Rydberg blockade on a 17-site patch of the honeycomb lattice, at detuning Δ = 4

17 atoms sit on a triangular grid of spacing 1 (dots are empty):
   .   .   1   .   .
 2   3   .   4   .
   .   5   6   .   7
 .   8   .   9  10
   .  11  12   .  13
 .  14   .  15  16
   .   .  17   .   .
A radius of 2.3 blockades 60 pairs. No such pair may be doubly excited. In units of half the Rabi frequency, H = −Σ σˣᵢ − Δk on the allowed configurations, where k counts excited atoms and Δ = 4. Bound the lowest energy E₀.

Bounds, including those on Hψ/ψ, ⟨k⟩ and the cliques' levels, are rounded outwards (lower ones down, upper ones up). Widths come from the printed bounds.

Keeping the blockade only inside the cliques {1,3,4,5,6}, {2,8}, {7}, {9,10,12,13,15,16}, {11,14,17} enlarges the space, which can only lower the energy. Each clique is then a superatom whose drive grows as √size, with lowest level −(4 + √(16 + 4×6))/2 > −5.163, −(4 + √(16 + 4×5))/2 = −5, −(4 + √(16 + 4×3))/2 > −4.646, −(4 + √(16 + 4×2))/2 > −4.45 and −(4 + √(16 + 4×1))/2 > −4.237, so E₀ ≥ −5.163 − 5 − 4.646 − 4.45 − 4.237 = −23.496.

Off-diagonal elements are ≤ 0, so E₀ ≥ min Hψ/ψ for any ψ > 0 (Barta). The N(k) configurations with k excitations leave at most F(k) atoms free to be excited. Take ψ = 1.38ᵏ. Then Hψ/ψ (last column) is lowest for an excited set that leaves the most free:
k | N | such a set | its free atoms | F | −k/1.38 − 4k − 1.38F ≥
0 | 1 | {} | {1…17} | 17 | −23.46
1 | 17 | {2} | {1,4,6,7,9…17} | 13 | −22.67
2 | 76 | {1,2} | {7,9…17} | 10 | −23.25
3 | 104 | {1,2,7} | {11,12,14,15,16,17} | 6 | −22.46
4 | 37 | {1,2,7,16} | {11,14} | 2 | −21.66
5 | 2 | {1,2,7,11,16} | {} | 0 | −23.63
So this ψ gives E₀ ≥ −23.63. From above, ψ = 14ᵏ weights the rows by N×196ᵏ, mostly k = 4 (8.6%) and k = 5 (91.3%). The unrounded weights give ⟨k⟩ ≥ 4.911, so E₀ ≤ −(4 + 2/14)⟨k⟩ ≤ −20.34.

Now let ψ be any function of k. Barta gives E₀ ≥ −22.65 if every ratio r(k) = ψ(k+1)/ψ(k) has F(k)r(k) ≤ 22.65 − 4k − k/r(k−1). Rounding each down:
  r(0) = 22.65/17 → 1.332
  r(1) = (22.65 − 4 − 1/1.332)/13 → 1.376
  r(2) = (22.65 − 8 − 2/1.376)/10 → 1.319
  r(3) = (22.65 − 12 − 3/1.319)/6 → 1.395
  r(4) = (22.65 − 16 − 4/1.395)/2 → 1.891
and finally 22.65 − 20 − 5/1.891 ≈ 0.0059 ≥ 0. This is a tridiagonal eigenproblem with squared off-diagonals (k+1)F(k) = 17, 26, 30, 24, 10. Rayleigh's upper bound replaces F(k) by its mean (k+1)N(k+1)/N(k), giving 17, 2²×76/17 ≈ 17.9, 3²×104/76 ≈ 12.3, 4²×37/104 ≈ 5.69, 5²×2/37 ≈ 1.35.

Barta's and Rayleigh's bounds, each optimized separately, with parameters counted after symmetry and widths relative to the 1.402 that driving provably gains below −20:
  ψ(k), from the two tridiagonal eigenvalues (5 parameters): [−22.6460, −20.3760], 162%
  a factor per excited atom (17 parameters): [−21.7248, −21.4015], 23%
  × a function of k (21 parameters): [−21.4443, −21.4017], 3.0%
  × a factor per free atom (36 parameters, 0.2 s): [−21.4046, −21.4020], 0.19%
  × pair factors at distance 2 in the blockade graph (83 parameters, 0.4 s): [−21.40279, −21.40200], 0.056%
  eigenvector (all 237 configurations): [−21.40201, −21.40200]

Eigenvectors also give E₀ ≥ −20.2344 at Δ = 3.75 and −22.5781 at 4.25. By concavity in Δ, the ground state's ⟨k⟩ lies between 4(21.402 − 20.2344) = 4.6704 and 4(22.5781 − 21.402) = 4.7044. So a measurement finds one of the 2 maximum independent sets with probability ≥ ⟨k⟩ − 4 ≥ 0.6704 (numerically 0.73).